Building Bazley's bound for ¹A₁ and ³B₂ in two electrons on three charges 1/2 (isosceles triangle with apex angle 90°, R = 2.5 bohr)

Two electrons move in the continuum around fixed point charges: X(1) and X(3) are each a distance R from X(2), at an angle of 90°, where R = 2.5. In atomic units Ĥ = h₁ + h₂ + 1/r₁₂, with h = −∇²/2 − (1/2)/r_X(1) − (1/2)/r_X(2) − (1/2)/r_X(3). Energies omit the Coulomb energy among the centres, 2·(1/4)/2.5 + (1/4)/3.536 ≈ 0.271. The point group is C2v, with X(1) at (0, 1.77, −0.59), X(2) at (0, 0, 1.18) and X(3) at (0, −1.77, −0.59). In each of the sectors ¹A₁ (totally symmetric) and ³B₂ (transforming like y), the levels are E₀ ≤ E₁ ≤ …, with each multiplet counted once. Which configurations carry the lower bound on E₀?

Bounds are rounded outwards (lower ones down, upper ones up). Gaps and percentages come from the printed numbers.

The states of h below −0.053 are counted by the eigenvalues above 1 of its Birman–Schwinger kernel. Expanding that in 1518 Sturmians, with a bound on the rest, shows that eigenvalue number 31 is at most 0.946, so there are only 30: 13×a₁ + 7×b₂ + 7×b₁ + 3×a₂. Gaussian orbitals |i⟩ approximate those, and 5×a₁ + 2×b₂ + a₂ + 2×b₁ more, marked °, allow for correlation. Bounds on their residuals prove h ≥ Σ eᵢ|i⟩⟨i| − 0.053(1 − P), where P projects on all 40. These are the main ones used below, with their radius about the centre of charge, their mean inverse distance from each kind of centre (which shows where they sit) and their e:

orbital | √⟨r²⟩ | ⟨1/r_X(1)⟩ | ⟨1/r_X(2)⟩ | e
1a₁ | 2.34 | 0.47 | 0.59 | −0.5302
1b₂ | 3.53 | 0.44 | 0.33 | −0.3120
2a₁ | 3.96 | 0.31 | 0.39 | −0.2627
1b₁ | 4.55 | 0.26 | 0.28 | −0.2281
3a₁ | 6.4 | 0.20 | 0.23 | −0.1879
4a₁ | 7.0 | 0.19 | 0.18 | −0.1343
2b₂ | 7.9 | 0.18 | 0.17 | −0.1322
3b₂ | 8.2 | 0.17 | 0.16 | −0.1262
7a₁ | 13 | 0.11 | 0.12 | −0.0949
4b₂ | 15 | 0.10 | 0.10 | −0.0731
17a₁° | 8.5 | 0.31 | 0.38 | 0.0075

Without repulsion a configuration has its bare energy, the sum of its e. A state with an electron outside P is only known to lie above −0.5302 − 0.053 = −0.5832, a ceiling on every bound from these orbitals. Bazley's projection restores part of the repulsion: by Cauchy–Schwarz, 1/r₁₂ is at least the operator that is (Q r₁₂ Q)⁻¹ on a set Q of configurations and 0 elsewhere, so that replacement lowers every level. A bound is set either by an eigenvalue of the matrix inside Q or by something left outside. Q starts from the lowest configuration. Each later step adds the lowest one outside if that holds the bound down, and otherwise the one that gains most at that step. The first few give a certificate: with their bare energies D on a diagonal and a rounded matrix M ≥ Q r₁₂ Q, completing squares in D + M⁻¹ − x leaves as many negative ones as there are eigenvalues below x. That is done with the exact M⁻¹ and shown rounded, without terms under 0.0005, and rounding M and x can leave it a little below the table's row for the same configurations. The conclusions use each table's last row, and not these short certificates.

¹A₁ has 18·19/2 (a₁⊗a₁) + 9·10/2 (b₂⊗b₂) + 9·10/2 (b₁⊗b₁) + 4·5/2 (a₂⊗a₂) = 271 configurations. From above, 256 correlated Gaussians give −0.7076, which leaves 0.3528 to recover from bare (1a₁)².

added to Q | its bare energy | bound set by | E₀ ≥ | recovered
(1a₁)² | −0.5302 − 0.5302 = −1.0604 | 1a₁ 2a₁ | −0.7929 | 75.8%
1a₁ 2a₁ | −0.5302 − 0.2627 = −0.7929 | Q's matrix | −0.7284 | 94.1%
(1b₂)² | −0.3120 − 0.3120 = −0.6240 | Q's matrix | −0.7259 | 94.8%
1a₁ 17a₁° | −0.5302 + 0.0075 = −0.5227 | Q's matrix | −0.7240 | 95.4%
(2a₁)² | −0.2627 − 0.2627 = −0.5254 | Q's matrix | −0.7221 | 95.9%
(1b₁)² | −0.2281 − 0.2281 = −0.4562 | Q's matrix | −0.7212 | 96.1%
1a₁ 7a₁ | −0.5302 − 0.0949 = −0.6251 | Q's matrix | −0.7205 | 96.3%
all 271 |  | Q's matrix | −0.7135 | 98.3%

For the first three, with x = −0.728:

rows of M | rows of M⁻¹, to four decimals | diagonal of D + M⁻¹ − x
3.02  −0.18  −0.56 | 0.3396  0.0130  0.0415 | 0.0072
−0.18  3.82  0.28 | 0.0130  0.2635  −0.0148 | 0.1986
−0.56  0.28  4.49 | 0.0415  −0.0148  0.2288 | 0.3328

The quadratic form is about 0.333(v₃ + 0.125v₁ − 0.045v₂)² + 0.198(v₂ + 0.075v₁)² + 0.0009v₁². Outside Q nothing is below 1a₁ 3a₁ at −0.7181, so E₀ ≥ −0.728, against the table's −0.7259.

³B₂ has 18·9 (a₁⊗b₂) + 9·4 (b₁⊗a₂) = 198 configurations. From above, 256 correlated Gaussians give −0.6093, which leaves 0.2329 to recover from bare 1a₁ 1b₂.

added to Q | its bare energy | bound set by | E₀ ≥ | recovered
1a₁ 1b₂ | −0.5302 − 0.3120 = −0.8422 | 1a₁ 2b₂ | −0.6624 | 77.2%
1a₁ 2b₂ | −0.5302 − 0.1322 = −0.6624 | 1a₁ 3b₂ | −0.6564 | 79.8%
1a₁ 3b₂ | −0.5302 − 0.1262 = −0.6564 | Q's matrix | −0.6193 | 95.7%
1b₂ 3a₁ | −0.3120 − 0.1879 = −0.4999 | Q's matrix | −0.6171 | 96.7%
1b₂ 17a₁° | −0.3120 + 0.0075 = −0.3045 | Q's matrix | −0.6165 | 96.9%
1b₂ 4a₁ | −0.3120 − 0.1343 = −0.4463 | Q's matrix | −0.6159 | 97.2%
1b₂ 7a₁ | −0.3120 − 0.0949 = −0.4069 | Q's matrix | −0.6155 | 97.3%
all 198 |  | Q's matrix | −0.6112 | 99.2%

For the first four, with x = −0.619:

rows of M | rows of M⁻¹, to four decimals | diagonal of D + M⁻¹ − x
4.46  −0.55  0.58  −0.82 | 0.2324  0.0139  −0.0144  0.0251 | 0.0092
−0.55  7.60  −0.74  0.47 | 0.0139  0.1341  0.0110  −0.0067 | 0.0907
0.58  −0.74  8.05  −0.35 | −0.0144  0.0110  0.1264  0.0038 | 0.0890
−0.82  0.47  −0.35  7.12 | 0.0251  −0.0067  0.0038  0.1440 | 0.2631

The quadratic form is about 0.263(v₄ + 0.096v₁ − 0.026v₂ + 0.015v₃)² + 0.0905(v₂ + 0.160v₁ + 0.123v₃)² + 0.0876(v₃ − 0.189v₁)² + 0.0014v₁². Outside Q nothing is below 1a₁ 4b₂ at −0.6033, so E₀ ≥ −0.619, against the table's −0.6171.

Taking out of the full Q every configuration with an orbital of one symmetry lowers the bounds by:

orbitals | ¹A₁ | ³B₂
a₁ | 0.3469 (to bare (1a₁)²) | 0.2310 (to bare 1a₁ 1b₂)
b₂ | 0.0036 | 0.2310 (to bare 1a₁ 1b₂)
b₁ | 0.0028 | 0.0008
a₂ | 0.0001 | 0.0008

The full bounds took 15 s. In the vector that attains each (uncertified), the slack comes from the projected repulsion and from replacing h by e. Those two parts reach from the unrounded bound up to that vector's own true energy, and so need not add up to the gap to the Gaussians' upper bound. That gap is also given relative to the ionization energy (the ion's ground energy, from a separate trial function, less this level's upper bound: −0.530 + 0.707 = 0.177 for ¹A₁, −0.530 + 0.609 = 0.079 for ³B₂).

sector | leading weights | true − projected repulsion | ⟨h₁ + h₂⟩ − bare | gap
¹A₁ | (1a₁)² 0.859, 1a₁ 3a₁ 0.085, (1b₂)² 0.021 | 0.2979 − 0.2914 = 0.0065 | 0.0014 | 0.0059 (3.3%)
³B₂ | 1a₁ 1b₂ 0.880, 1a₁ 3b₂ 0.046, 1a₁ 2b₂ 0.043 | 0.2046 − 0.2035 = 0.0011 | 0.0013 | 0.0019 (2.4%)